Free energy of a mixed-spin Heisenberg cluster of five sites

Quantum spins a, c, d, e of size 1 and b of size 2 have H = ΣJ S·S′ = a·b + b·d + b·e − (c·d + c·e). With ħ and Boltzmann's constant 1, bound F = −T ln Z at T = 2.

Bounds are rounded outwards (lower ones down, upper ones up), and the gaps between them come from the printed numbers.

There are 3⁴ × 5 = 405 states. With X = S(S + 1) = 2 and 6, the means mₙ of Hⁿ over them are m₁ = 0, m₂ = ΣJ²XX′/3 = (3×2×6 + 2×2²)/3 = 44/3 and, with no triangles, m₃ = −ΣJ³XX′/6 = −(3×2×6 − 2×2²)/6 = −14/3. Exact integer traces give the next ones as 5240/9, −522, 302048/9, −1487878/27.

Adding angular momenta, b·(a + d + e) ≥ −8 and −c·(d + e) ≥ −2, so H ≥ −10. Likewise b·(a + d + e) ≤ 6 and −c·(d + e) ≤ 3, so H ≤ 9.

Z/405 is the mean over the spectrum of φ(x) = exp(−(1/2)x), whose derivatives alternate in sign. A Gauss, Radau or Lobatto rule replaces the spectrum by a few weighted nodes with the same first K moments. It fixes none, one or both of those two ends as nodes, and the others are the roots of an orthogonal polynomial. By Hermite's remainder it overestimates Z if it has a node at −10, and otherwise underestimates it.
K = 2: Radau gives (11/86) φ(−10) + (75/86) φ(22/15) ≈ 18.98 + 0.42, so F ≥ −17.939.
   Radau gives (243/287) φ(−44/27) + (44/287) φ(9) ≈ 1.912 + 0.002, so F ≤ −13.306.
K = 3: Lobatto gives 0.07186 φ(−10) + 0.8360 φ(−15/113) + 0.09217 φ(9) ≈ 10.665 + 0.893 + 0.001, so F ≥ −16.903.
   Gauss, from the roots of 66x² + 21x − 968, gives 0.4792 φ(−3.992) + 0.5208 φ(3.674) ≈ 3.527 + 0.083, so F ≤ −14.575.
K = 4: Radau, from the roots of 8133x² − 22092x − 83087, gives 0.038057 φ(−10) + 0.61428 φ(−2.1147) + 0.3477 φ(4.831) ≈ 5.648 + 1.768 + 0.031, so F ≥ −16.024.
   Radau, from the roots of 13701x² + 48783x − 128554, gives 0.3008 φ(−5.323) + 0.64821 φ(1.7626) + 0.05097 φ(9) ≈ 4.307 + 0.269 + 0.001, so F ≤ −15.049.
K = 5: Lobatto, from the roots of 565287x² + 291117x − 5532518, gives 0.0253865 φ(−10) + 0.44185 φ(−3.3965) + 0.4969 φ(2.882) + 0.03586 φ(9) ≈ 3.7677 + 2.4144 + 0.1176 + 0.0004, so F ≥ −15.689.
   Gauss, from the roots of x³ + 0.73382x² − 39.463x − 6.0960, gives 0.16968 φ(−6.5856) + 0.6281 φ(−0.1541) + 0.2022 φ(6.006) ≈ 4.567 + 0.678 + 0.010, so F ≤ −15.326.
K = 6: Radau, from the roots of x³ − 3.5379x² − 27.860x + 37.544, gives 0.01832 φ(−10) + 0.30162 φ(−4.5023) + 0.5533 φ(1.223) + 0.1268 φ(6.817) ≈ 2.719 + 2.865 + 0.300 + 0.004, so F ≥ −15.554.
   Radau, from the roots of x³ + 5.26606x² − 23.3263x − 48.6212, gives 0.100961 φ(−7.51001) + 0.5190 φ(−1.659) + 0.3533 φ(3.903) + 0.02670 φ(9) ≈ 4.315 + 1.190 + 0.050 + 0.0003, so F ≤ −15.437.

Twenty traces took 0.06 s. Gaps are relative to −T ln 405 − F, which is 3.49 at the last row's midpoint, and K = 11 is skipped.
K | F ≥ | F ≤ | gap
6 | −15.554 | −15.437 | 3.4%
7 | −15.511 | −15.477 | 0.97%
8 | −15.4986 | −15.4900 | 0.25%
9 | −15.4955 | −15.4935 | 0.057%
10 | −15.49474 | −15.49432 | 0.012%
12 | −15.494539 | −15.494524 | 0.00043%
13 | −15.4945337 | −15.4945313 | 6.9×10⁻⁵%
For the lower bound at K = 6, the bond-by-bond floor −11 gives −15.595, and the floor −9.73 from a certified diagonalization gives −15.544.

The susceptibility has χT = tr M²e^(−H/T)/Z, with M = ΣSᶻ. The same rules bound that trace, on the spectrum weighted by M², and it is divided by the opposite bound on Z. The mean of M² over all states is ΣX/3 = 14/3, that of M²H is (2/9)ΣJXX′ = 56/9, and higher powers of H give 1844/27, 1612/9, 69740/27, 629212/81. With K = 12:
T | F ≥ | F ≤ | χT ≥ | χT ≤
8 | −48.955 | −48.954 | 3.910 | 3.911
4 | −25.852 | −25.851 | 3.274 | 3.275
2 | −15.495 | −15.494 | 2.527 | 2.528
1 | −11.710 | −11.706 | 2.12 | 2.15
1/2 | −10.60 | −10.51 | 1.65 | 2.40